Quantum Max Cut on a 4-regular graph with 9 vertices and 18 edges, with weights

On 9 qubits, hᵢⱼ = (1 − SWAPᵢⱼ)/2 projects on a singlet. Bound the top eigenvalue λ of Σ w hᵢⱼ over the 18 edges:
w = 3 on 1–3, 3–4, 6–7, 6–9, 7–8, 8–9
w = 2 on 1–2, 2–6, 2–8, 4–5, 5–6, 5–8, 7–9
w = 1 on 1–4, 1–9, 2–3, 3–5, 4–7

Bounds are rounded outwards (lower ones down, upper ones up). Percentages come from the printed bounds, and the share of λ that the matching achieves is rounded down.

Any state's score bounds λ from below. A maximum cut, {1,4,6,8} | {2,3,5,7,9}, misses 1–4, 2–3, 3–5, 7–9, and scores 32/2 as a product state. Singlets on the matching 1–2, 3–4, 6–7, 8–9 leave 1/4 on the other edges, and score 11 + 26/4 = 17.5.

From above, a star of d edges has Σh ≤ (d+1)/2, so the positive parts of 2⟨h⟩ − 1 form a fractional matching. Its dual, yᵢ + yⱼ ≥ w with y = 2 on {1,4,6,8} and 1 on {3,7,9} (0 elsewhere), gives λ ≤ (37 + 11)/2 = 24.

Squares of Hermitian operators are nonnegative, and expand by h² = h and {hᵢⱼ, hᵢₖ} = (hᵢⱼ + hᵢₖ − hⱼₖ)/2. Images are under the 4 symmetries generated by (6 8) and (1 4)(2 5)(7 9).
  (5 − 3(h₁₂ + h₁₃) − 2h₁₉)² = 25 − 13.5(h₁₂ + h₁₃) − 10h₁₉ − 4.5h₂₃ − 3(h₂₉ + h₃₉), weight 12, 2 images
  (6 − 2(h₂₆ + h₅₆) − 3(h₆₇ + h₆₉))² = 36 − 12(h₂₆ + h₅₆) − 16.5(h₆₇ + h₆₉) − 2h₂₅ − 3(h₂₇ + h₂₉ + h₅₇ + h₅₉) − 4.5h₇₉, weight 20, 2 images
  (3 − 2(h₁₂ + h₁₃ + h₂₃))² = 9 − 6(h₁₂ + h₁₃ + h₂₃), weight 13, 2 images
  (3 − 2(h₁₃ + h₁₄ + h₃₄))² = 9 − 6(h₁₃ + h₁₄ + h₃₄), weight 20
  (3 − 2(h₆₇ + h₆₉ + h₇₉))² = 9 − 6(h₆₇ + h₆₉ + h₇₉), weight 5, 2 images
The weighted sum is ≥ 0, with constant 2×12×25 + 2×20×36 + 2×13×9 + 20×9 + 2×5×9 = 2544. Dropping non-edges, each coefficient of −h should reach 120w:
  1–2, 4–5: 12×13.5 + 13×6 = 240
  1–3, 3–4: 12×13.5 + 13×6 + 20×6 = 360
  1–4: 20×6 = 120
  1–9, 4–7: 12×10 = 120
  2–3, 3–5: 12×4.5 + 13×6 = 132
  2–6, 2–8, 5–6, 5–8: 20×12 = 240
  6–7, 6–9, 7–8, 8–9: 20×16.5 + 5×6 = 360
  7–9: 2×20×4.5 + 2×5×6 = 240
So λ ≤ 2544/120 = 21.2.

Diagonalization certifies 20.59156 ≤ λ ≤ 20.59157. Measured from the lower end, the stars are 17% off and these squares 3.0%. At level k of a hierarchy, a semidefinite program finds the best sum of squares of degree-k polynomials in Paulis or swaps:
  Pauli level 1 (17 moments): λ ≤ 29.5001, 43% off
  swap level 1 (152 moments): λ ≤ 20.7377, 0.71% off
  Pauli level 2 (152 moments): λ ≤ 20.6333, 0.20% off
  swap level 1 plus products of two edges (521 moments, 0.8 s): λ ≤ 20.59157, <0.001% off

Uncertified ⟨h⟩ at swap level 1 (in brackets, the top eigenstate), for one edge of each symmetry class: 0.66 (0.65) on 1–2, 0.72 (0.72) on 1–3, 0.06 (0.04) on 1–4, 0.54 (0.51) on 1–9, 0.07 (0.07) on 2–3, 0.56 (0.56) on 2–6, 0.67 (0.66) on 6–7, 0.02 (0.01) on 7–9. The relaxation puts 12.005 on the 36 pairs within {1…9}, where a total spin ≥ 1/2 allows (9 − 1)(9 + 3)/8 = 12. That constraint alone gains almost nothing.

Total spin 9/2 scores 0. For each lower total spin S, the top eigenvalue, and its bound from swap level 1 with ⟨hS²⟩ = S(S+1)⟨h⟩ imposed:
  S = 7/2, irrep [8,1], dimension 9 − 1 = 8: x/2 ≈ 8.010, where x⁴ − 38x³ + 496x² − 2569x + 4230 = 0; bound 8.010
  S = 5/2, irrep [7,2], dimension 36 − 9 = 27: 13.658; bound 14.137
  S = 3/2, irrep [6,3], dimension 84 − 36 = 48: 18.632; bound 18.776
  S = 1/2, irrep [5,4], dimension 126 − 84 = 42: 20.592; bound 20.737
Only S = 1/2 has a bound reaching λ.

By the printed squares alone, the matching achieves 17.5/21.2 ≥ 82.5% of λ.